Bounds on the spin states of a linear σ bridge between a t₂g¹ ion with an empty e_g orbital and an e_g³ ion

The cluster has seven orbitals and six electrons, with model parameters in eV:
- ion A: orbitals xz, yz, xy and z² at ε = −1.2, with z² raised by 2; U = 4, J = 0.6
- ligand L: orbital z at ε = 0; no interaction
- ion B: orbitals z² and x²−y² at ε = −7, with z² raised by 1; U = 4, J = 0.6
Each atom has Σ εᵢnᵢ + U Σ nᵢ↑nᵢ↓, plus Kanamori's (U − 5J/2)nᵢnⱼ − 2J Sᵢ·Sⱼ + J(c†ᵢ↑c†ᵢ↓cⱼ↓cⱼ↑ + h.c.) for each pair of its orbitals. The hopping −t Σσ (c†ᵢσ cⱼσ + h.c.) has t = 1.5 for A(z²)–L(z) and B(z²)–L(z).

E(S) is this finite model's lowest energy with total spin S, measured from −12.2 eV, the rounded minimum without hopping. Which spin is lowest, and how much of the Hilbert space does a proof need?

Bounds are rounded outwards (lower ones down, upper ones up, after a tiny safety margin that can shift even round values). Unless stated otherwise, differences and percentages come from the printed numbers.

Write n(s) for an atom with n electrons and spin s. The atomic multiplets used below are
- A: 1(1/2) at −1.2; 2(1) at 1.8; 2(0) at 3; 3(1/2) at 5.8 and 9.6
- L: 0 for any filling
- B: 2(0) at −10.166 and −7.834; 3(1/2) at −11; 4(0) at −8

Sort the states of spin S into classes by the multiplet on each atom. If a state's parts have lengths xₖ, then ⟨H⟩ ≥ Σ fₖxₖ² − 2Σ τₖₗxₖxₗ, where fₖ is class k's atomic energy and τₖₗ, for l < k, is the norm of the hopping between two classes. So this comparison matrix's lowest eigenvalue bounds E(S) from below. H also conserves the parity of the electron count in each of {A(z²), L(z), B(z²)}, A(xz), A(yz), A(xy) and B(x²−y²), so each parity sector can have its own matrix, and E(S) is at least the least of their bounds. Numerically a lowest state lies in (odd, even, odd, even, even) for S = 0 and (odd, even, even, odd, even) for S = 1. There the matrix has 36 classes for S = 0 and 36 classes for S = 1, of which the table lists the main ones.

class | A L B | f | τ to earlier rows, S = 0 | τ to earlier rows, S = 1 | x² at the bound, S = 1 | true weight
1 | 1(1/2) 2(0) 3(1/2) | 0 | – | – | 0.591 | 0.653
2 | 1(1/2) 1(1/2) 4(0) | 3 | 1.50 to 1 | 1.50 to 1 | 0.085 | 0.092
3 | 2(1) 1(1/2) 3(1/2) | 3 | 1.84 to 1 | 1.84 to 1 | 0.227 | 0.184
4 | 2(1) 2(0) 2(0) | 3.834 | no such state | 2.04 to 3 | 0.032 | 0.016
5 | 2(0) 1(1/2) 3(1/2) | 4.2 | 1.06 to 1 | 1.06 to 1 | 0.022 | 0.025
6 | 2(0) 2(0) 2(0) | 5.034 | 2.04 to 5 | no such state | – | –
7 | 2(1) 0(0) 4(0) | 6 | no such state | 1.50 to 2, 2.12 to 3 | 0.033 | 0.022
8 | 2(1) 2(0) 2(0) | 6.166 | no such state | 0.566 to 3 | 0.001 | 0.0006
9 | 3(1/2) 0(0) 3(1/2) | 7 | 0.421 to 3, 0.243 to 5 | 0.421 to 3, 0.243 to 5 | 0.0008 | 0.0007
10 | 2(0) 0(0) 4(0) | 7.2 | 1.50 to 2, 2.12 to 5 | no such state | – | –
11 | 2(0) 2(0) 2(0) | 7.366 | 0.566 to 5 | no such state | – | –
12 | 3(1/2) 1(1/2) 2(0) | 7.834 | 0.344 to 6, 1.45 to 9 | 0.344 to 4, 1.45 to 9 | 0.0001 | 0.00007
13 | 3(1/2) 0(0) 3(1/2) | 10.8 | 1.79 to 3, 1.03 to 5 | 1.79 to 3, 1.03 to 5 | 0.007 | 0.006
14 | 3(1/2) 1(1/2) 2(0) | 11.634 | 1.46 to 6, 1.45 to 13 | 1.46 to 4, 1.45 to 13 | 0.0008 | 0.0005
the rest | … | … | … | … | 0.00004 | 0.00002

With their entries unrounded, the whole matrices' lowest eigenvalues are at least −1.638 and −1.912. Next, keep all states below a cut in f. Alone they give an upper bound. Keeping their coupling to the rest, whose own block is replaced by floors from its comparison matrix, gives a lower bound. For S = 1 the cuts keep 3, 38, 93, 228 and 358 of 588 states. The last row is a verified diagonalization, and the others took 3.0 s in all.

method | E(0) | E(1)
classes by charge alone | ≥ −3.287 | ≥ −3.354
classes by multiplet | ≥ −1.638 | ≥ −1.912
classes by multiplet and parity | ≥ −1.638 | ≥ −1.912
cut at 1 eV | [−1.638, 0.001] | [−1.912, 0.001]
cut at 3 eV | [−1.638, 0.001] | [−1.912, −0.669]
cut at 6 eV | [−1.638, −1.479] | [−1.880, −1.500]
cut at 10 eV | [−1.638, −1.574] | [−1.740, −1.650]
cut at 16 eV | [−1.638, −1.637] | [−1.720, −1.719]
all states | [−1.6380, −1.6379] | [−1.7199, −1.7198]

For S = 1 the multiplet bound in the sector shown misses the last row's upper end by 0.1922 eV, or 11% of |E(1)|, which measures the gain from hopping. Making the true state's couplings between classes all negative accounts for <0.1% of the unrounded slack; that part is interference around loops of classes. The ground state is a triplet, as the same diagonalization puts the spins not shown at or above −0.57 eV, and the singlet is 81.8 to 82.0 meV higher. Given its upper bound, the rows down to classes by multiplet already exclude the other spin shown.

With every hopping scaled, the bound by multiplet and parity and a Lanczos vector give these brackets.

factor | E(0) | E(1) | width/|E(1)|
0.25 | [−0.13027, −0.13026] | [−0.1333, −0.1310] | 1.8%
0.5 | [−0.48645, −0.48644] | [−0.524, −0.496] | 5.6%
1.5 | [−3.13919, −3.13896] | [−3.756, −3.435] | 9.3%
2 | [−4.85006, −4.84916] | [−5.796, −5.316] | 9.0%